The fifth ²D level of Ar¹⁵⁺, by projecting the repulsion

Ar¹⁵⁺ has three electrons around a clamped point nucleus of charge Z = 18. In the continuum, H = Σᵢ(pᵢ²/2 − 18/rᵢ) + Σᵢ<ⱼ 1/rᵢⱼ hartree. The sector ²D has spin 1/2, L = 2 and even parity, with multiplets at E₁ ≤ E₂ ≤ …. Enclose E₅.

Bounds and ranges are rounded outwards (lower ends down, upper ends up), with levels without repulsion and the blocks' levels rounded down. The shares kept and each step's gap come from the printed numbers.

Without repulsion the orbitals lie at −162/n², and ²D begins with 1s²3d at −342; 1s²4d at −334.125; 1s²5d at −330.48; 1s²6d at −328.5; 1s²7d at −327.307; 1s²8d at −326.532. So E₅ ≥ −327.307. As Z → ∞ the fifth level becomes 1s²7d. The hydrogenic Slater integrals of 1s²7d, in units of Z, are F⁰ = 5/8 for 1s²; F⁰ = 0.02040, G² = 1.426×10⁻⁴ for 1s7d.

For a projector P on pair functions, Cauchy–Schwarz gives 1/r₁₂ ≥ P(P r₁₂ P)⁻¹P (Bazley). With a single function this replaces ⟨1/r₁₂⟩ by 1/⟨r₁₂⟩. At Z = 18 the three pairs of 1s²7d ²D are:
pair | number | ⟨1/r₁₂⟩ | ⟨r₁₂⟩ | share kept
1s² ¹S | 1 | F⁰ = 11.25 | 0.1215 | 73%
1s7d ³D | 3/2 | F⁰ − G²/5 = 0.3667 | 3.918 | 70%
1s7d ¹D | 1/2 | F⁰ + G²/5 = 0.3677 | 3.918 | 69%
Summed over pairs, that keeps 8.74 of a repulsion of 12.0.

Let P cover all pairs from 1s, 3d–7d, so that an electron outside this set feels no repulsion. Lower all omitted orbitals of each l to the first of them, written for instance ≥8d (Fox). This comparison Hamiltonian splits into blocks. The inner block, with all three in the set, has 240 states, starting at −330.189, −323.922, −321.008, −319.423 and −318.469. The others have infinitely degenerate levels. Here are the lowest few, one for each symmetry of the core, which is named by its largest component:
1s² ¹S + ≥8d: −315.772 − 162/64 ≥ −318.304
1s + ≥2p, ≥2p: −162.000 − 162/4 − 162/4 ≥ −243.000
No such block undercuts −318.469, so E₅ ≥ −318.469.

Next we add hydrogenic shells or compact orbitals r^(l+j) exp(−36r), j = 0, 1, …, whose one-electron levels are also replaced by lower bounds. Compact (1,1) means one s and one p in all. At each step E₅ lies above the lesser of the two block columns, and below full CI in the same orbitals, all verified in interval arithmetic. Gaps are relative to 11.810, the best CI energy's rise above −327.307, and times leave out the integrals and the other moves.
step | added | states | inner block's fifth level | lowest other block | CI | gap | seconds | other moves tried, and their gaps
1 | 1s, 3d–7d | 240 | −318.469 | ¹S + ≥8d at −318.304 | −315.032 | 29% | 0.1 | –
2 | compact (1,1) | 297 | −316.421 | ¹S + ≥8d at −316.256 | −315.098 | 11% | 0.3 | 8d: 27%
3 | compact (2,2,1) | 608 | −315.994 | ¹S + ≥8d at −315.829 | −315.165 | 7.0% | 0.1 | 8d: 8.7%
4 | 8d | 880 | −315.977 | ¹S + ≥9d at −315.297 | −315.443 | 4.5% | 0.07 | compact (3,3,2,1): 5.8%; 4f: 7.0%
5 | compact (3,3,2,1) | 1704 | −315.854 | ¹S + ≥9d at −315.175 | −315.462 | 3.3% | 0.2 | 9d: 4.3%; 4f: 4.5%
6 | compact (5,4,3,2) | 3288 | −315.793 | ¹S + ≥9d at −315.116 | −315.468 | 2.8% | 0.2 | 9d: 3.1%; 4f: 3.3%
7 | compact (7,6,5,4,3) | 11356 | −315.720 | ¹S + ≥9d at −315.052 | −315.473 | 2.1% | 1.3 | 9d: 2.5%; 4f: 2.8%
8 | 9d | 12898 | −315.710 | ¹S + ≥10d at −314.672 | −315.488 | 1.9% | 1.8 | 4f: 2.1%
9 | 10d | 14594 | −315.705 | ¹S + ≥11d at −314.391 | −315.494 | 1.8% | 1.3 | 4f: 1.9%
10 | 11d | 16454 | −315.704 | ¹S + ≥12d at −314.177 | −315.497 | 1.8% | 16 | 4f: 1.8%
Thus −315.704 ≤ E₅ ≤ −315.497, from step 10.

These diagnostics are uncertified, and use unrounded values. The last CI state's repulsion of 11.6 comes mainly from the pair symmetries below. The fourth column is the share that the projection misses in each step's own CI state. The last is how far the fifth inner level, whichever state that then is, falls if this symmetry's repulsion is dropped.
symmetry | pairs | repulsion | missed at steps 1–10 | fall
¹S | 1.00 | 10.9 | 27%, 6.6%, 3.3%, 3.3%, 2.4%, 1.9%, 1.3%, 1.3%, 1.3%, 1.3% | 10.9
³D | 1.50 | 0.501 | 34%, 34%, 32%, 12%, 9.3%, 7.0%, 3.6%, 2.8%, 2.5%, 2.2% | 0.488
¹D | 0.50 | 0.168 | 35%, 35%, 32%, 12%, 9.4%, 7.1%, 3.6%, 2.9%, 2.5%, 2.3% | 0.162
In all 0.16 is missed, 91% of it in ¹S pairs, against a last gap of 0.207. Traces aside, the CI state (in brackets, the inner block's) has 2.000 (2.000) s and 1.000 (1.000) d electrons, and in unscreened orbitals it includes 69% (80%) 1s²7d, 21% (12%) 1s²8d, 6.4% (5.1%) 1s²6d and 1.3% (0.89%) 1s²5d.

The ²D continuum starts at the lowest ¹S level of Ar¹⁶⁺, which a separate calculation puts in [−312.91, −312.90]. So E₅ is bound by 2.58 to 2.81 hartree (70.2 to 76.5 eV). Step 10's other eigenvalues put E₁ in [−327.332, −327.121], E₂ in [−321.103, −320.890], E₃ in [−318.220, −318.007] and E₄ in [−316.652, −316.441]. With the inner block's next level in place of its fifth, the lower bound on E₆ first clears −315.497 at step 4, with −315.354, and reaches −315.088 at step 10, which proves E₆ − E₅ ≥ 0.409.

Beyond first order, Δ = E₅ + (99/98)Z² − 0.66577Z lies in [−0.382, −0.174]. Projection and CI at other charges give:
Si¹¹⁺, Z = 14 (1s, 3d–10d + 25 compact): E₅ in [−189.010, −188.859], Δ in [−0.331, −0.179]
Fe²³⁺, Z = 26 (1s, 3d–10d + 25 compact): E₅ in [−666.075, −665.750], Δ in [−0.488, −0.162]